A quantum dot of 19 unit cubes in two layers

Layer 1:
A B C ·
D E F G
H I J ·

Layer 2:
K L M ·
N O P ·
Q R S ·

Layers are stacked along z, with x to the right and y up the page. Bound the lowest eigenvalue λ of the continuum −∇² in the union of A to S, with ψ = 0 on its surface. How is the kinetic energy shared between the directions?

Bounds, including the ranges in percent, are rounded outwards (lower ones down, upper ones up). Gaps and those ranges come from the printed bounds.

Enlarging the dot lowers λ, so the enclosing 4×3×2 box gives λ ≥ π²(1/16 + 1/9 + 1/4) ≥ 4.180. The ball of the same volume 19, with a radius just under 1.6554, lies lower too (Faber–Krahn), so λ ≥ π²/1.6554² ≥ 3.601. Along a wall-to-wall chord of length ℓ, the kinetic energy is at least π²/ℓ² per unit probability. Summed over the axis-parallel chords through a point, 1/ℓ² is 1/16 + 1/9 + 1/4 = 61/144 in D, E and F; 1/9 + 1/9 + 1/4 = 17/36 in A, B, C, H, I, J, K, L, M, N, O, P, Q, R and S; 1/16 + 1 + 1 = 33/16 in G. So λ ≥ 61π²/144 ≥ 4.180.

A plane section, which costs at least its own lowest level (certified separately), can replace two of the chords. Each cube then pays for its section and for the chord normal to it.

normal | sections and their lower bounds | a cheapest cube | λ ≥
x | ADHKNQ, BEILOR, CFJMPS 3.56; G 19.73 | D: 3.56 + π²/16 | 4.17
y | DEFGNOP 3.49; ABCKLM, HIJQRS 3.56 | D: 3.49 + π²/9 | 4.58
z | ABCDEFGHIJ 2.10; KLMNOPQRS 2.19 | A: 2.10 + π²/4 | 4.56

The inscribed 3×3×2 box ABCDEFHIJKLMNOPQRS gives λ ≤ 17π²/36 ≤ 4.661. A better trial state mixes the normalized ground states of two boxes, each extended by zero: u₁ on ABCDEFHIJKLMNOPQRS (3×3×2, level 4.661) and u₂ on DEFG (4×1×1, level 20.36). Where they overlap, (∫uᵢuⱼ, ∫∇uᵢ·∇uⱼ) is (0.383, 1.61) for u₁u₂. These are rounded to the safe side, and ψ = 100u₁ + u₂ has ∫ψ² ≥ 10077.6 and ∫|∇ψ|² ≤ 46952.36, so λ ≤ 4.660.

Hersch's method gives each shared face its own number p, and adds p∫ψ² over that face to the energy on one side and −p∫ψ² on the other, which changes nothing in total. Each cube then separates into intervals with these Robin coefficients at their ends (∞ at walls), and λ is at least the lowest cube's level. The table gives each interval's two coefficients and its ground state, with rounded constants and coordinates measured within the cube, and adds up the exact levels, each rounded down.

cube | x ends: ground state | y | z | level ≥
A | (∞, −0.62): sin(1.03x) | (−0.6, ∞): sin(1.05(1−y)) | (∞, −0.01): sin(1.56z) | 1.057 + 1.108 + 2.447 = 4.612
B | (0.62, 0.51): cos(1.01x − 0.55) | (−0.59, ∞): sin(1.06(1−y)) | (∞, 0): sin(πz/2) | 1.029 + 1.133 + 2.467 = 4.629
C | (−0.51, ∞): sin(1.15(1−x)) | (−0.75, ∞): sin(0.845(1−y)) | (∞, 0.05): sin(1.60z) | 1.333 + 0.713 + 2.566 = 4.612
D | (∞, −0.62): sin(1.03x) | (0.6, 0.6): cos(1.04y − 0.52) | (∞, 0): sin(πz/2) | 1.057 + 1.089 + 2.467 = 4.613
E | (0.62, 0.56): cos(1.04x − 0.54) | (0.59, 0.59): cos(1.04y − 0.52) | (∞, 0): sin(πz/2) | 1.071 + 1.072 + 2.467 = 4.610
F | (−0.56, 3.89): sin(0.732(1−x) + 0.19) | (0.75, 0.75): cos(1.15y − 0.58) | (∞, 0.15): sin(1.66z) | 0.535 + 1.329 + 2.758 = 4.622
G | (−3.89, ∞): sinh(3.89(1−x)) | (∞, ∞): sin(πy) | (∞, ∞): sin(πz) | −15.107 + 9.869 + 9.869 = 4.631
H | (∞, −0.62): sin(1.03x) | (∞, −0.6): sin(1.05y) | (∞, −0.01): sin(1.56z) | 1.057 + 1.108 + 2.447 = 4.612
I | (0.62, 0.51): cos(1.01x − 0.55) | (∞, −0.59): sin(1.06y) | (∞, 0): sin(πz/2) | 1.029 + 1.133 + 2.467 = 4.629
J | (−0.51, ∞): sin(1.15(1−x)) | (∞, −0.75): sin(0.845y) | (∞, 0.05): sin(1.60z) | 1.333 + 0.713 + 2.566 = 4.612
K | (∞, −0.63): sin(1.02x) | (−0.6, ∞): sin(1.05(1−y)) | (0.01, ∞): sin(1.58(1−z)) | 1.031 + 1.108 + 2.487 = 4.626
L | (0.63, 0.54): cos(1.03x − 0.55) | (−0.61, ∞): sin(1.04(1−y)) | (0, ∞): cos(πz/2) | 1.062 + 1.082 + 2.467 = 4.611
M | (−0.54, ∞): sin(1.12(1−x)) | (−0.64, ∞): sin(1.00(1−y)) | (−0.05, ∞): sin(1.54(1−z)) | 1.259 + 1.005 + 2.366 = 4.630
N | (∞, −0.62): sin(1.03x) | (0.6, 0.6): cos(1.04y − 0.52) | (0, ∞): cos(πz/2) | 1.057 + 1.089 + 2.467 = 4.613
O | (0.62, 0.52): cos(1.02x − 0.55) | (0.61, 0.61): cos(1.05y − 0.53) | (0, ∞): cos(πz/2) | 1.037 + 1.105 + 2.467 = 4.609
P | (−0.52, ∞): sin(1.14(1−x)) | (0.64, 0.64): cos(1.07y − 0.54) | (−0.15, ∞): sin(1.47(1−z)) | 1.309 + 1.154 + 2.158 = 4.621
Q | (∞, −0.63): sin(1.02x) | (∞, −0.6): sin(1.05y) | (0.01, ∞): sin(1.58(1−z)) | 1.031 + 1.108 + 2.487 = 4.626
R | (0.63, 0.54): cos(1.03x − 0.55) | (∞, −0.61): sin(1.04y) | (0, ∞): cos(πz/2) | 1.062 + 1.082 + 2.467 = 4.611
S | (−0.54, ∞): sin(1.12(1−x)) | (∞, −0.64): sin(1.00y) | (−0.05, ∞): sin(1.54(1−z)) | 1.259 + 1.005 + 2.366 = 4.630

Hence λ ≥ 4.609, set by O, which beats the planes' 4.58. Subdividing tightens this. Each row below uses the optimal p on its grid for the lower bound, and Rayleigh–Ritz with piecewise triquadratic functions for the upper one. Graded parts grow as 1:3:5 from both ends.

parts per side | numbers p | functions | lower | upper | gap/upper | time
1 | 34 | 77 | 4.617 | 4.665 | 1.0% | 20 ms
2 equal | 364 | 883 | 4.623 | 4.641 | 0.39% | 70 ms
4 equal | 3280 | 8327 | 4.6296 | 4.6375 | 0.17% | 1.3 s
4 graded | 3280 | 8327 | 4.6319 | 4.6372 | 0.11% | 1.4 s
6 graded | 11484 | 29627 | 4.6340 | 4.6366 | 0.056% | 22 s

Let T be the ground state's kinetic energy along one axis. Multiplying that term by t is the same as dividing lengths along the axis by √t, and the new level is at most 4.6366 + (t − 1)T.

axis | t | lower | upper | hence
x | 0.64 | 4.2510 | 4.2542 | T ≤ 1.08
x | 1.44 | 5.0936 | 5.1019 | T ≥ 1.03
y | 0.64 | 4.2341 | 4.2397 | T ≤ 1.12
y | 1.44 | 5.1170 | 5.1220 | T ≥ 1.09
z | 0.64 | 3.7406 | 3.7460 | T ≤ 2.49
z | 1.44 | 5.7202 | 5.7253 | T ≥ 2.46

With 4.6340 ≤ λ ≤ 4.6366, T is 22% to 24% of λ along x (the best trial state has 22.9%), 23% to 25% of λ along y (the best trial state has 23.8%) and 53% to 54% of λ along z (the best trial state has 53.3%).